Kerr modes with pair hopping on a square

The a are boson annihilation operators, with no limit on the numbers n = a†a. Enclose the lowest eigenvalue E₀ of
  (a) H = −2a₁†a₁ − 2a₂†a₂ − 2a₃†a₃ − 2a₄†a₄ + 5a₁†²a₁² + 5a₂†²a₂² + 5a₃†²a₃² + 5a₄†²a₄² − (6a₁² + 6a₂² + 6a₃² + 6a₄² + 2a₂†²a₁² + 2a₄†²a₁² + 2a₃†²a₂² + 2a₄†²a₃² + h.c.)
  (b) H = −4a₁†a₁ − 4a₂†a₂ − 4a₃†a₃ − 4a₄†a₄ + 3a₁†²a₁² + 3a₂†²a₂² + 3a₃†²a₃² + 3a₄†²a₄² − (8a₁² + 8a₂² + 6a₃² + 6a₄² + a₂†²a₁² + a₄†²a₁² + a₃†²a₂² + a₄†²a₃² + h.c.)
  (c) H = 2a₁†a₁ + 2a₂†a₂ + 2a₃†a₃ + 2a₄†a₄ + 7a₁†²a₁² + 6a₂†²a₂² + 6a₃†²a₃² + 7a₄†²a₄² − (12a₁² + 8a₂² + 8a₃² + 12a₄² + 2a₂†²a₁² + a₄†²a₁² + a₃†²a₂² + 2a₄†²a₃² + h.c.)
  (d) H = a₁†a₁ − 2a₂†a₂ + a₃†a₃ + a₄†a₄ + 3a₁†²a₁² + 3a₂†²a₂² + 4a₃†²a₃² + 3a₄†²a₄² − (6a₁² + 12a₃² + 6a₄² + a₂†²a₁² + a₄†²a₁² + a₃†²a₂² + a₄†²a₃² + h.c.)

(a) With |A|² = A†A, put each term that changes the n's into a square:
  2|a₁² − a₂²|² = 2a₁†²a₁² + 2a₂†²a₂² − (2a₂†²a₁² + h.c.)
  2|a₁² − a₄²|² = 2a₁†²a₁² + 2a₄†²a₄² − (2a₄†²a₁² + h.c.)
  2|a₂² − a₃²|² = 2a₂†²a₂² + 2a₃†²a₃² − (2a₃†²a₂² + h.c.)
  2|a₃² − a₄²|² = 2a₃†²a₃² + 2a₄†²a₄² − (2a₄†²a₃² + h.c.)
  (6/7)|−7 + a₁²|² = 42 + (6/7)a₁†²a₁² − (6a₁² + h.c.)
  (6/7)|−7 + a₂²|² = 42 + (6/7)a₂†²a₂² − (6a₂² + h.c.)
  (6/7)|−7 + a₃²|² = 42 + (6/7)a₃†²a₃² − (6a₃² + h.c.)
  (6/7)|−7 + a₄²|² = 42 + (6/7)a₄†²a₄² − (6a₄² + h.c.)
Since a†²a² = n(n − 1), what is left is −168 and a function of each whole number n:
  (1/7)n₁(n₁ − 1) − 2n₁ ≥ −8, at n₁ = 7
  (1/7)n₂(n₂ − 1) − 2n₂ ≥ −8, at n₂ = 7
  (1/7)n₃(n₃ − 1) − 2n₃ ≥ −8, at n₃ = 7
  (1/7)n₄(n₄ − 1) − 2n₄ ≥ −8, at n₄ = 7
The squares are nonnegative, so adding all this gives E₀ ≥ −200.

For an upper bound, take coherent states with α = (2.5, 2.5, 2.5, 2.5), which replace each a and a† by its α. Then ⟨H⟩ = −2·6.25 − 2·6.25 − 2·6.25 − 2·6.25 + 5·39.0625 + 5·39.0625 + 5·39.0625 + 5·39.0625 − 12·6.25 − 12·6.25 − 12·6.25 − 12·6.25 − 4·39.0625 − 4·39.0625 − 4·39.0625 − 4·39.0625 = −193.75.

Hence −200 ≤ E₀ ≤ −193.75, a gap of 3.2% of the trial energy's depth below the vacuum (at 0).

(b) Take
  |a₁² − a₂²|² = a₁†²a₁² + a₂†²a₂² − (a₂†²a₁² + h.c.)
  |a₁² − a₄²|² = a₁†²a₁² + a₄†²a₄² − (a₄†²a₁² + h.c.)
  |a₂² − a₃²|² = a₂†²a₂² + a₃†²a₃² − (a₃†²a₂² + h.c.)
  |a₃² − a₄²|² = a₃†²a₃² + a₄†²a₄² − (a₄†²a₃² + h.c.)
  (4/5)|−10 + a₁²|² = 80 + (4/5)a₁†²a₁² − (8a₁² + h.c.)
  (4/5)|−10 + a₂²|² = 80 + (4/5)a₂†²a₂² − (8a₂² + h.c.)
  (3/4)|−8 + a₃²|² = 48 + (3/4)a₃†²a₃² − (6a₃² + h.c.)
  (3/4)|−8 + a₄²|² = 48 + (3/4)a₄†²a₄² − (6a₄² + h.c.)
What is left is −256 and
  (1/5)n₁(n₁ − 1) − 4n₁ ≥ −22, at n₁ = 10
  (1/5)n₂(n₂ − 1) − 4n₂ ≥ −22, at n₂ = 10
  (1/4)n₃(n₃ − 1) − 4n₃ ≥ −18, at n₃ = 8
  (1/4)n₄(n₄ − 1) − 4n₄ ≥ −18, at n₄ = 8
So E₀ ≥ −336.

For an upper bound, take coherent states with α = (3, 3, 3, 3). Then ⟨H⟩ = −4·9 − 4·9 − 4·9 − 4·9 + 3·81 + 3·81 + 3·81 + 3·81 − 16·9 − 16·9 − 12·9 − 12·9 − 2·81 − 2·81 − 2·81 − 2·81 = −324.

Hence −336 ≤ E₀ ≤ −324, a gap of 3.7% of the trial energy's depth below the vacuum (at 0).

(c) Take
  (1/10)|4a₁² − 5a₂²|² = (8/5)a₁†²a₁² + (5/2)a₂†²a₂² − (2a₂†²a₁² + h.c.)
  |a₁² − a₄²|² = a₁†²a₁² + a₄†²a₄² − (a₄†²a₁² + h.c.)
  (1/12)|3a₂² − 4a₃²|² = (3/4)a₂†²a₂² + (4/3)a₃†²a₃² − (a₃†²a₂² + h.c.)
  2|a₃² − a₄²|² = 2a₃†²a₃² + 2a₄†²a₄² − (2a₄†²a₃² + h.c.)
  (3/11)|−11 + 4a₁²|² = 33 + (48/11)a₁†²a₁² − (12a₁² + h.c.)
  (8/3)|−3 + a₂²|² = 24 + (8/3)a₂†²a₂² − (8a₂² + h.c.)
  (8/3)|−3 + a₃²|² = 24 + (8/3)a₃†²a₃² − (8a₃² + h.c.)
  4|−3 + a₄²|² = 36 + 4a₄†²a₄² − (12a₄² + h.c.)
What is left is −117 and
  (2/55)n₁(n₁ − 1) + 2n₁ ≥ 0, at n₁ = 0
  (1/12)n₂(n₂ − 1) + 2n₂ ≥ 0, at n₂ = 0
  2n₃ ≥ 0, at n₃ = 0
  2n₄ ≥ 0, at n₄ = 0
So E₀ ≥ −117.

For an upper bound, take coherent states with α = (1.6, 1.6, 1.6, 1.6). Then ⟨H⟩ = 2·2.56 + 2·2.56 + 2·2.56 + 2·2.56 + 7·6.5536 + 6·6.5536 + 6·6.5536 + 7·6.5536 − 24·2.56 − 16·2.56 − 16·2.56 − 24·2.56 − 4·6.5536 − 2·6.5536 − 2·6.5536 − 4·6.5536 = −92.5696.

Hence −117 ≤ E₀ ≤ −92.5696, a gap of 26% of the trial energy's depth below the vacuum (at 0).

(d) Take
  (1/20)|4a₁² − 5a₂²|² = (4/5)a₁†²a₁² + (5/4)a₂†²a₂² − (a₂†²a₁² + h.c.)
  |a₁² − a₄²|² = a₁†²a₁² + a₄†²a₄² − (a₄†²a₁² + h.c.)
  (1/20)|5a₂² − 4a₃²|² = (5/4)a₂†²a₂² + (4/5)a₃†²a₃² − (a₃†²a₂² + h.c.)
  |a₃² − a₄²|² = a₃†²a₃² + a₄†²a₄² − (a₄†²a₃² + h.c.)
  (6/5)|−5 + a₁²|² = 30 + (6/5)a₁†²a₁² − (6a₁² + h.c.)
  (6/11)|−11 + 2a₃²|² = 66 + (24/11)a₃†²a₃² − (12a₃² + h.c.)
  |−6 + a₄²|² = 36 + a₄†²a₄² − (6a₄² + h.c.)
What is left is −132 and
  n₁ ≥ 0, at n₁ = 0
  (1/2)n₂(n₂ − 1) − 2n₂ ≥ −3, at n₂ = 2
  (1/55)n₃(n₃ − 1) + n₃ ≥ 0, at n₃ = 0
  n₄ ≥ 0, at n₄ = 0
So E₀ ≥ −135.

For an upper bound, take coherent states with α = (2.2, 1.8, 2.2, 2.2). Then ⟨H⟩ = 4.84 − 2·3.24 + 4.84 + 4.84 + 3·23.4256 + 3·10.4976 + 4·23.4256 + 3·23.4256 − 12·4.84 − 24·4.84 − 12·4.84 − 2·15.6816 − 2·23.4256 − 2·15.6816 − 2·23.4256 = −114.96.

Hence −135 ≤ E₀ ≤ −114.96, a gap of 17% of the trial energy's depth below the vacuum (at 0).